Two strictly correlated dipoles in a dome-shaped dot with a power-law core

In the continuous plane, two dipoles have a density ρ that is the sum of a part ∝ (1 + r²/4)⁻⁵, holding 0.25, and a part ∝ √(1 − r²/100) for r < 10, holding 1.75. Pairs at distance d repel with w = 1/d³. V is the least mean repulsion of any plan, a joint distribution of the two positions with density ρ.

Bounds on the repulsion are rounded outwards (lower ones down, upper ones up). Gaps come from the printed numbers.

The distance is at most r₁ + r₂, with equality on opposite sides of the centre. Its mean is therefore at most ∫rρ ≈ 0.25·0.98175 + 1.75·5.8905 ≈ 10.554, and as w is falling and convex, V ≥ w(∫rρ) ≥ 0.000850. Convexity also makes it best to match small radii with large ones, since swapping partners brings two distances closer together whenever one pair has both larger radii. With N(r) the mean number within r, the optimal plan has N(r₁) = t and N(r₂) = 2 − t, for t uniform in (0, 1). The two radii meet at r = 5.58.

To bound its energy, cut t into K equal slices. Since w is convex, a pair's mean repulsion in a slice is at least w at its mean distance (Jensen), and at most the chord of w there, drawn across all distances that the positions' ranges allow (w at the least, if they are unbounded). For K = 5, with the chords from unrounded radii:
t | inner radius | outer radius | mean distance | repulsion ≥ | ≤
0 to 0.2 | 0 to 1.13 | 8.74 to ∞ | 0.663 + 9.26 | 0.001023 | 0.001497
0.2 to 0.4 | 1.13 to 2.46 | 7.91 to 8.74 | 1.747 + 8.319 | 0.000980 | 0.001049
0.4 to 0.6 | 2.46 to 3.72 | 7.14 to 7.91 | 3.121 + 7.526 | 0.000828 | 0.000876
0.6 to 0.8 | 3.72 to 4.72 | 6.38 to 7.14 | 4.234 + 6.761 | 0.000752 | 0.000783
0.8 to 1 | 4.72 to 5.58 | 5.58 to 6.38 | 5.16 + 5.98 | 0.000723 | 0.000749

Averaging over the slices, with the last upper bound standing for V in gap/V:
K | V ≥ | V ≤ | gap/V | time
1 | 0.000850 | 0.005755 | 569% | 0.01 s
2 | 0.000860 | 0.001651 | 92% | 0.01 s
5 | 0.0008612 | 0.0009908 | 15% | 0.02 s
20 | 0.0008621 | 0.0008729 | 1.3% | 0.06 s
100 | 0.00086222 | 0.00086295 | 0.085% | 0.3 s
500 | 0.000862230 | 0.000862284 | 0.0063% | 1 s

The dual certificate is the Kantorovich potential u, with u′(r) = w′(r + f), where f is the partner's radius, and u(∞) = 0. Then u(r₁) + u(r₂) − w(d) is greatest on the plan, where it equals 0.003525, so V = ∫ρu − 0.003525. Uncertified values:
r | N(r) | f | w(r + f) | u(r) | u(f)
0.19 | 0.010 | 9.84 | 0.000991 | 0.003469 | 0.001047
0.45 | 0.050 | 9.52 | 0.001009 | 0.003391 | 0.001143
0.89 | 0.149 | 8.978 | 0.001041 | 0.003254 | 0.001311
1.7 | 0.297 | 8.328 | 0.000992 | 0.003003 | 0.001514
2.8 | 0.448 | 7.724 | 0.000858 | 0.002706 | 0.001677
3.7 | 0.596 | 7.16 | 0.000781 | 0.002500 | 0.001807
4.5 | 0.753 | 6.556 | 0.000740 | 0.002334 | 0.001931
5.2 | 0.909 | 5.947 | 0.000722 | 0.002196 | 0.002051
5.8 | 1.054 | 5.356 | 0.000720 | 0.002080 | 0.002166
6.8 | 1.310 | 4.19 | 0.000753 | 0.001882 | 0.002397
7.9 | 1.597 | 2.483 | 0.000893 | 0.001633 | 0.002786
9 | 1.855 | 0.870 | 0.001040 | 0.001305 | 0.003261